Two qubits, and two modes with transverse coupling

With Pauli matrices X, Y, Z and untruncated oscillators a and b, in units of a's quantum,
H = 0.5(Z₁ + Z₂) + a†a + b†b + 0.4(X₁ + X₂)(a + a†) + 0.5(X₁ − X₂)(b + b†).
Bound the ground energy E from below, by sums of squares and by constraints on the ground state's moments.

Bounds are rounded outwards (lower ones down, upper ones up). Gaps and percentages come from the printed numbers, unless stated otherwise.

H is real and commutes with Z₁Z₂(−1)^(a†a + b†b) and the relabelling (2 → 1, 1 → 2, b → −b). A Ritz state with up to 10 quanta gives E ≤ −1.47883841, which is S ≈ 0.479 below the uncoupled level at −1.000. Dropping the squares A†A with A = 0.4(X₁ + X₂) + a and A†A with A = 0.5(X₁ − X₂) + b leaves −0.82 + 0.5(Z₁ + Z₂) + 0.18X₁X₂, so E ≥ −1.8361, a gap of 0.75 S.

Any other squares A†A may be dropped too, if what remains acts on the qubits alone. Letting A combine a, a†, b, b† and qubit operators of the same symmetry gives −1.5273, closing 86% of that gap. Further terms in A, the best pair first, with the runners-up in brackets:
Z₁Z₂b and Z₁Z₂b†: −1.5168, 89% closed (in their place, the pair with Z₁Z₂a would reach about −1.5172 and that with X₁X₂b −1.5222).
(Z₁b − Z₂b) and (Z₁b† − Z₂b†): −1.4953, 95% closed (in their place, the pair with Z₁Z₂a would reach about −1.5053 and that with X₁X₂b −1.5093).
(Z₁b + Z₂b) and (Z₁b† + Z₂b†): −1.4903, 97% closed (in their place, the pair with (i(X₁Y₂b − Y₁X₂b)) would reach about −1.4926 and that with X₁X₂a −1.4935).
(i(X₁Y₂b − Y₁X₂b)) and (i(X₁Y₂b† − Y₁X₂b†)): −1.4875, 98% closed (in their place, the pair with X₁X₂a would reach about −1.4885 and that with (i(X₁Y₂b + Y₁X₂b)) −1.4887).
(i(X₁Y₂b + Y₁X₂b)) and (i(X₁Y₂b† + Y₁X₂b†)): −1.4859, 98% closed (in their place, the pair with Y₁Y₂a would reach about −1.4867 and that with X₁X₂b −1.4870).

Pruned and rounded, such a certificate is H = R + Σ Qᵢⱼvᵢ†vⱼ, with Q positive semidefinite and given by its lower triangle:
v = (X₁ + X₂, i(Y₁ + Y₂), X₁Z₂ + Z₁X₂, a, a†),
Q = [0.192; −0.103, 0.099; −0.018, 0.029, 0.011; 0.343, −0.067, 0.022, 0.951; 0.057, −0.067, −0.022, 0, 0.049].
v = (X₁ − X₂, i(Y₁ − Y₂), X₁Z₂ − Z₁X₂, b, b†, Z₁Z₂b, Z₁Z₂b†),
Q = [0.292; −0.137, 0.087; 0.027, −0.021, 0.023; 0.415, −0.137, 0.022, 0.762; 0.085, −0.061, 0.007, 0.058, 0.052; 0.011, −0.022, 0.057, −0.016, −0.006, 0.16; 0.011, −0.007, −0.019, 0.006, 0.016, −0.058, 0.026].
Expanding reproduces H's terms with oscillators, for example:
X₁a: 0.343 + 0.057 = 0.4
X₁b: 0.415 + 0.085 = 0.5
a†a: 0.951 + 0.049 = 1
b†b: 0.762 + 0.052 + 0.16 + 0.026 = 1
iY₁a: 0.067 − 0.067 = 0
iY₁b: 0.137 − 0.061 − 0.057 − 0.019 = 0
X₁Z₂a: 0.022 − 0.022 = 0
X₁Z₂b: −0.022 − 0.007 + 0.022 + 0.007 = 0
iY₁Z₂b: −0.011 + 0.011 = 0
b²: 0.058 − 0.058 = 0
What remains is R = −1.535 + 0.002(Z₁ + Z₂), whose lowest eigenvalue gives E ≥ −1.539. This short version closes 83% of the first gap.

Allowing every A that is linear in the oscillators is the same as minimizing ⟨H⟩ over moments of degree 2 with all ⟨A†A⟩ ≥ 0, and gives −1.4833. An eigenstate also has ⟨[H, O]⟩ = 0, which that optimum violates. Of the most violated cases, these four gain most, with shares from unrounded bounds:
[H, X₁a] = −0.4 − 0.4X₁X₂ − X₁a + iY₁a has the mean 0.013. Imposed alone, it closes 6.1% of what is left.
[H, X₁X₂a²] = −0.8(X₁a + X₂a) − 2X₁X₂a² + i(X₁Y₂a² + Y₁X₂a²) has the mean −0.035. Imposed alone, it closes 3.7% of what is left.
[H, X₁Z₂b] = −0.5Z₂ + 0.5iX₁Y₂ − X₁Z₂b + iY₁Z₂b − 0.8i(X₁Y₂ab + X₁Y₂a†b) + i(X₁Y₂b² + X₁Y₂b†b) has the mean −0.013. Imposed alone, it closes 2.5% of what is left.
[H, iY₁b] = −0.5Z₁ + 0.5iY₁X₂ + X₁b − iY₁b − 0.8(Z₁ab + Z₁a†b) − Z₁b² − Z₁b†b has the mean 0.015. Imposed alone, it closes 1.3% of what is left.
A ground state has ⟨O†[H, O]⟩ ≥ 0 as well, since O cannot lower its energy. The cases that limit the fourth moments are
O = a²: ⟨0.8(X₁a†²a + X₂a†²a) + 2a†²a²⟩ ≤ 0.
O = ab: ⟨0.5(X₁a†b†a − X₂a†b†a) + 0.4(X₁a†b†b + X₂a†b†b) + 2a†b†ab⟩ ≤ 0.
O = b²: ⟨X₁b†²b − X₂b†²b + 2b†²b²⟩ ≤ 0.

In the table O runs over the products whose commutator fits the degree, and ⟨Oᵢ†[H, Oⱼ]⟩ is a positive matrix.
constraints | moments | lower bound | gap/S | time
degree 2: squares | 38 | −1.4833 | 0.0093 | 10 ms
and [H, O] | 38 | −1.4817 | 0.0060 | 20 ms
and O†[H, O] | 38 | −1.4817 | 0.0060 | 40 ms
degree 4: squares alone | 157 | −1.4833 | 0.0093 | 0.1 s
and O†[H, O] for O = a², ab, b² | 157 | −1.478929 | 1.9e-4 | 90 ms
and [H, O] | 157 | −1.478896 | 1.2e-4 | 0.1 s
and O†[H, O] | 157 | −1.47883843 | 4.2e-8 | 0.5 s
Squares of degree 4 alone gain nothing, as their quartic terms cannot cancel. The solver's residuals are bounded with the ground state's ‖aᵏψ‖ ≤ 0.8ᵏ and ‖bᵏψ‖ ≤ 1, which follow from taking those powers for O. Maximizing ⟨H⟩ under the last row's constraints gives E ≤ −1.4788384 with no trial state.

With ⟨H⟩ held below the Ritz bound, the sixth row encloses these moments of the equal mixture of ground states:
moment | first row's optimum (uncertified) | proved
⟨Z₁⟩ | −0.738 | [−0.7413, −0.7411]
⟨X₁a⟩ | −0.168 | [−0.1569, −0.1566]
⟨X₁b⟩ | −0.449 | [−0.4451, −0.4447]
⟨a²⟩ | 0.134 | [0.1253, 0.1255]
⟨a†a⟩ | 0.082 | [0.0711, 0.0713]
⟨b†b⟩ | 0.339 | [0.3315, 0.3320]